Pair creation of bosons on a graph of six sites and seven bonds

The a are boson annihilation operators. Enclose the lowest eigenvalue E₀ of
  (a) H = 9a₁†a₁ + 5a₂†a₂ + 5a₃†a₃ + 9a₄†a₄ + 10a₅†a₅ + 10a₆†a₆ + (a₁a₂ + 2a₁a₃ + 2a₂a₄ + a₃a₄ + a₃a₅ − 2a₄a₅ + a₄a₆ + h.c.)
  (b) H = 7a₁†a₁ + 7a₂†a₂ + 7a₃†a₃ + 7a₄†a₄ + 7a₅†a₅ + 7a₆†a₆ + (2a₁a₂ + 2a₁a₃ + 2a₂a₄ + 2a₃a₄ + 2a₃a₅ + 2a₄a₅ + 2a₄a₆ + h.c.)
  (c) H = 8a₁†a₁ + 8a₂†a₂ + 8a₃†a₃ + 8a₄†a₄ + 8a₅†a₅ + 8a₆†a₆ + (a₁a₂ + a₁a₃ + a₂a₄ + a₃a₄ + a₃a₅ + a₄a₅ + a₄a₆ + h.c.)

Bounds are rounded outwards (lower ones down, upper ones up). Percentages come from the rounded numbers as printed.

(a) Write |A|² for A†A, and share each pair term between the squares of its two sites:
  |16a₁ + a₂† + 3a₃†|² = 10 + 256a₁†a₁ + a₂†a₂ + 9a₃†a₃ + (16a₁a₂ + 48a₁a₃ + 3a₃†a₂ + h.c.)
  |a₁† + 8a₂ + a₄†|² = 2 + a₁†a₁ + 64a₂†a₂ + a₄†a₄ + (8a₁a₂ + a₄†a₁ + 8a₂a₄ + h.c.)
  |a₁† + 8a₃ + a₄† + a₅†|² = 3 + a₁†a₁ + 64a₃†a₃ + a₄†a₄ + a₅†a₅ + (8a₁a₃ + a₄†a₁ + a₅†a₁ + 8a₃a₄ + 8a₃a₅ + a₅†a₄ + h.c.)
  |3a₂† + a₃† + 16a₄ − 2a₅† + a₆†|² = 15 + 9a₂†a₂ + a₃†a₃ + 256a₄†a₄ + 4a₅†a₅ + a₆†a₆ + (3a₃†a₂ + 48a₂a₄ − 6a₅†a₂ + 3a₆†a₂ + 16a₃a₄ − 2a₅†a₃ + a₆†a₃ − 32a₄a₅ + 16a₄a₆ − 2a₆†a₅ + h.c.)
  |a₃† − 2a₄† + 18a₅|² = 5 + a₃†a₃ + 4a₄†a₄ + 324a₅†a₅ − (2a₄†a₃ − 18a₃a₅ + 36a₄a₅ + h.c.)
  |a₄† + 18a₆|² = 1 + a₄†a₄ + 324a₆†a₆ + (18a₄a₆ + h.c.)
Subtracting these from H with weights 1/32, 1/16, 1/16, 1/32, 1/36, 1/36 leaves R, where
  288R = −363 + 252a₁†a₁ + 198a₂†a₂ + 190a₃†a₃ + 212a₄†a₄ + 234a₅†a₅ + 279a₆†a₆ − (36a₄†a₁ + 18a₅†a₁ + 54a₃†a₂ − 54a₅†a₂ + 27a₆†a₂ − 16a₄†a₃ − 18a₅†a₃ + 9a₆†a₃ + 18a₅†a₄ − 18a₆†a₅ + h.c.).
Its quadratic part is diagonally dominant, hence nonnegative, so E₀ ≥ −121/96 ≥ −1.2605.

For an upper bound, take (16 − a₁†a₂† − 2a₁†a₃† − 2a₂†a₄† − a₃†a₄† − a₃†a₅† + 2a₄†a₅† − a₄†a₆†)|0⟩. With amplitudes v₀ and vᵢⱼ, pair couplings g and frequencies ω, the energy is 2v₀Σ gᵢⱼvᵢⱼ + Σ (ωᵢ + ωⱼ)vᵢⱼ² over the squared norm. So ⟨H⟩ = [32·(−16) + 14 + 14·4 + 14·4 + 14 + 15 + 19·4 + 19]/272 = −131/136 ≤ −0.9632.

Hence −1.2605 ≤ E₀ ≤ −0.9632, a gap of 31% of the trial energy's depth below the vacuum (at 0). Numerically (uncertified) E₀ ≈ −1.1012, so the lower bound has 54% of the slack.

(b) Take
  |6a₁ + a₂† + a₃†|² = 2 + 36a₁†a₁ + a₂†a₂ + a₃†a₃ + (6a₁a₂ + 6a₁a₃ + a₃†a₂ + h.c.)
  |a₁† + 6a₂ + a₄†|² = 2 + a₁†a₁ + 36a₂†a₂ + a₄†a₄ + (6a₁a₂ + a₄†a₁ + 6a₂a₄ + h.c.)
  |a₁† + 5a₃ + a₄† + a₅†|² = 3 + a₁†a₁ + 25a₃†a₃ + a₄†a₄ + a₅†a₅ + (5a₁a₃ + a₄†a₁ + a₅†a₁ + 5a₃a₄ + 5a₃a₅ + a₅†a₄ + h.c.)
  |a₂† + a₃† + 5a₄ + a₅† + a₆†|² = 4 + a₂†a₂ + a₃†a₃ + 25a₄†a₄ + a₅†a₅ + a₆†a₆ + (a₃†a₂ + 5a₂a₄ + a₅†a₂ + a₆†a₂ + 5a₃a₄ + a₅†a₃ + a₆†a₃ + 5a₄a₅ + 5a₄a₆ + a₆†a₅ + h.c.)
  |a₃† + a₄† + 6a₅|² = 2 + a₃†a₃ + a₄†a₄ + 36a₅†a₅ + (a₄†a₃ + 6a₃a₅ + 6a₄a₅ + h.c.)
  |a₄† + 6a₆|² = 1 + a₄†a₄ + 36a₆†a₆ + (6a₄a₆ + h.c.)
Subtracting these from H with weights 1/6, 1/6, 1/5, 1/5, 1/6, 1/6 leaves R, where
  30R = −77 + 19a₁†a₁ + 19a₂†a₂ + 44a₃†a₃ + 39a₄†a₄ + 18a₅†a₅ + 24a₆†a₆ − (11a₄†a₁ + 6a₅†a₁ + 11a₃†a₂ + 6a₅†a₂ + 6a₆†a₂ + 5a₄†a₃ + 6a₅†a₃ + 6a₆†a₃ + 6a₅†a₄ + 6a₆†a₅ + h.c.).
The quadratic part of 30R is (1/19)|19a₁ − 11a₄ − 6a₅|² + (5/2356)|−19a₃ + 124a₄ − 36a₅|² + (3/2)|−a₂ − a₃ − a₅ + 4a₆|² + (5/14)|7a₂ − 5a₃ − 3a₅|² + (3/5425)|−207a₃ + 125a₅|² + (911/100)|a₃|², so E₀ ≥ −77/30 ≥ −2.5667.

For an upper bound, take (8 − a₁†a₂† − a₁†a₃† − a₂†a₄† − a₃†a₄† − a₃†a₅† − a₄†a₅† − a₄†a₆†)|0⟩. So ⟨H⟩ = [16·(−14) + 14 + 14 + 14 + 14 + 14 + 14 + 14]/71 = −126/71 ≤ −1.7746.

Hence −2.5667 ≤ E₀ ≤ −1.7746, a gap of 45% of the trial energy's depth below the vacuum (at 0). Numerically E₀ ≈ −2.2778, so the upper bound has 64% of the slack.

(c) Take
  |14a₁ + a₂† + a₃†|² = 2 + 196a₁†a₁ + a₂†a₂ + a₃†a₃ + (14a₁a₂ + 14a₁a₃ + a₃†a₂ + h.c.)
  |a₁† + 14a₂ + a₄†|² = 2 + a₁†a₁ + 196a₂†a₂ + a₄†a₄ + (14a₁a₂ + a₄†a₁ + 14a₂a₄ + h.c.)
  |a₁† + 14a₃ + a₄† + a₅†|² = 3 + a₁†a₁ + 196a₃†a₃ + a₄†a₄ + a₅†a₅ + (14a₁a₃ + a₄†a₁ + a₅†a₁ + 14a₃a₄ + 14a₃a₅ + a₅†a₄ + h.c.)
  |a₂† + a₃† + 14a₄ + a₅† + a₆†|² = 4 + a₂†a₂ + a₃†a₃ + 196a₄†a₄ + a₅†a₅ + a₆†a₆ + (a₃†a₂ + 14a₂a₄ + a₅†a₂ + a₆†a₂ + 14a₃a₄ + a₅†a₃ + a₆†a₃ + 14a₄a₅ + 14a₄a₆ + a₆†a₅ + h.c.)
  |a₃† + a₄† + 14a₅|² = 2 + a₃†a₃ + a₄†a₄ + 196a₅†a₅ + (a₄†a₃ + 14a₃a₅ + 14a₄a₅ + h.c.)
  |a₄† + 14a₆|² = 1 + a₄†a₄ + 196a₆†a₆ + (14a₄a₆ + h.c.)
Subtracting these from H with weights 1/28, 1/28, 1/28, 1/28, 1/28, 1/28 leaves R, where
  28R = −14 + 26a₁†a₁ + 26a₂†a₂ + 25a₃†a₃ + 24a₄†a₄ + 26a₅†a₅ + 27a₆†a₆ − (2a₄†a₁ + a₅†a₁ + 2a₃†a₂ + a₅†a₂ + a₆†a₂ + a₄†a₃ + a₅†a₃ + a₆†a₃ + a₅†a₄ + a₆†a₅ + h.c.).
Its quadratic part is diagonally dominant, hence nonnegative, so E₀ ≥ −1/2 = −0.5.

For an upper bound, take (16 − a₁†a₂† − a₁†a₃† − a₂†a₄† − a₃†a₄† − a₃†a₅† − a₄†a₅† − a₄†a₆†)|0⟩. So ⟨H⟩ = [32·(−7) + 16 + 16 + 16 + 16 + 16 + 16 + 16]/263 = −112/263 ≤ −0.4258.

Hence −0.5 ≤ E₀ ≤ −0.4258, a gap of 17% of the trial energy's depth below the vacuum (at 0). Numerically E₀ ≈ −0.4465, so the lower bound has 72% of the slack.